Bounds from concavity in the Hubbard model on the chain at n = 7/8

Spin-½ electrons move on an infinite one-dimensional lattice. The bonds are j–(j+1). Each site has two bonds.

  H = −Σ_bonds t T_ij + Σ_sites U d_i,

with T_ij = Σ_σ (c†_iσ c_jσ + h.c.), n_i = n_i↑ + n_i↓ and d_i = n_i↑ n_i↓. Here t = 1 and U = 10. There are n = 7/8 electrons per site, and e is the ground-state energy per site. What do energy bounds at other values of U prove about w = ⟨∂H/∂U⟩ per site, in any ground state at U = 10?

Bounds on e and w are rounded outwards (lower ones down, upper ones up). Gaps come from the printed numbers.

Here w = ⟨d_i⟩, averaged over equivalent terms. The ground state at U = 10 is a trial state at any other U, so e(U) ≤ e(10) + (U − 10)w. A lower bound at a larger U therefore limits w from below, and one at a smaller U from above.

Lower bounds come from Anderson's argument. In a symmetry-averaged state equivalent terms have equal means, so one cell of H − μ Σ n_i has the same mean as any cluster operator h with the same total coefficient for each type of term. That mean is at least the lowest level of h over all particle numbers. The coefficients are optimized on the sites 0 1 2 3, and then on 0 1 2 3 4 5 6 7, there with T_ij and S_i·S_j allowed on further pairs (S_i the spin at i), in 11 s a point. Upper bounds are from matrix-product states of bond dimension up to 56. The gap between the two is given relative to the energy that the upper bound gains over uncorrelated sites, filled at random so as to minimize just the on-site terms. These have energy 0.

At U = 10, with sites numbered from 1 as listed, the coefficients on four sites, at μ = 1.45, round to
  h = −0.54(T_12 + T_34)/2 − 0.46 T_23 + 2.79(d_1 + d_4)/2 + 7.21(d_2 + d_3)/2 − 0.38(n_1 + n_4)/2 − 1.07(n_2 + n_3)/2.
With 0, 1, 2, … electrons the lowest levels are about 0.00, −1.08, −1.63, −1.804, −1.803, −0.59, 0.66, 3.54, 7.10. The proved minimum gives e ≥ −1.8043 + 1.45 × 0.875 ≥ −0.5356. A separate certificate, not shown, has less rounded coefficients, and its own minimum over all particle numbers gives −0.5350.

At U = 20, the coefficients on four sites, at μ = 1.72, round to
  h = −0.55(T_12 + T_34)/2 − 0.45 T_23 + 6.03(d_1 + d_4)/2 + 13.97(d_2 + d_3)/2 − 0.48(n_1 + n_4)/2 − 1.24(n_2 + n_3)/2.
The levels are about 0.00, −1.15, −1.71, −1.907, −1.907, 0.88, 3.67, 9.73, 16.56. The proved minimum gives e ≥ −1.9068 + 1.72 × 0.875 = −0.4018. A separate certificate with less rounded coefficients gives −0.4017.

The table's other lower bounds, including all those on 8 sites, come from separate certificates that are not shown. Unless stated otherwise, what follows uses the better lower bound in each row.
U | lower bound, 4 sites | lower bound, 8 sites | upper bound | gap
0 | −1.3475 | −1.2744 | – | –
2.5 | −0.9648 | −0.8935 | – | –
5 | −0.7394 | −0.6786 | −0.6532 | 3.9%
7.5 | −0.6122 | −0.5623 | – | –
10 | −0.5350 | −0.4936 | −0.4720 | 4.6%
15 | −0.4484 | −0.4181 | – | –
20 | −0.4017 | −0.3779 | −0.3616 | 4.5%
30 | −0.3530 | −0.3363 | – | –
40 | −0.3279 | −0.3151 | – | –

The chords from U = 10 are:
  to 0: w ≤ (−0.4720 + 1.2744)/10 ≤ 0.081
  to 2.5: w ≤ (−0.4720 + 0.8935)/7.5 ≤ 0.057
  to 5: w ≤ (−0.4720 + 0.6786)/5 ≤ 0.042
  to 7.5: w ≤ (−0.4720 + 0.5623)/2.5 ≤ 0.037
  to 15: w ≥ (−0.4181 + 0.4720)/5 ≥ 0.010
  to 20: w ≥ (−0.3779 + 0.4720)/10 ≥ 0.009
  to 30: w ≥ (−0.3363 + 0.4720)/20 ≥ 0.006
  to 40: w ≥ (−0.3151 + 0.4720)/30 ≥ 0.005
So 0.010 ≤ w ≤ 0.037, from U = 15 and 7.5. The trial state has 0.021 (uncertified). With four sites the range is 0.007 to 0.054.

At U = 5 the best chords go to 7.5 and 2.5: w ≥ (−0.5623 + 0.6532)/2.5 ≥ 0.036 and w ≤ (−0.6532 + 0.8935)/2.5 ≤ 0.097, against 0.061 in the trial state.
At U = 20 the best chords go to 30 and 15: w ≥ (−0.3363 + 0.3616)/10 ≥ 0.002 and w ≤ (−0.3616 + 0.4181)/5 ≤ 0.012, against 0.006 in the trial state.
Thus w falls by at least 0.024 from U = 5 to 20. Concavity also fills in the table: e(12.5) is at least the average of −0.4936 and −0.4181, so at least −0.4559, and at most −0.4720 + 2.5 × (0.037) ≤ −0.3795.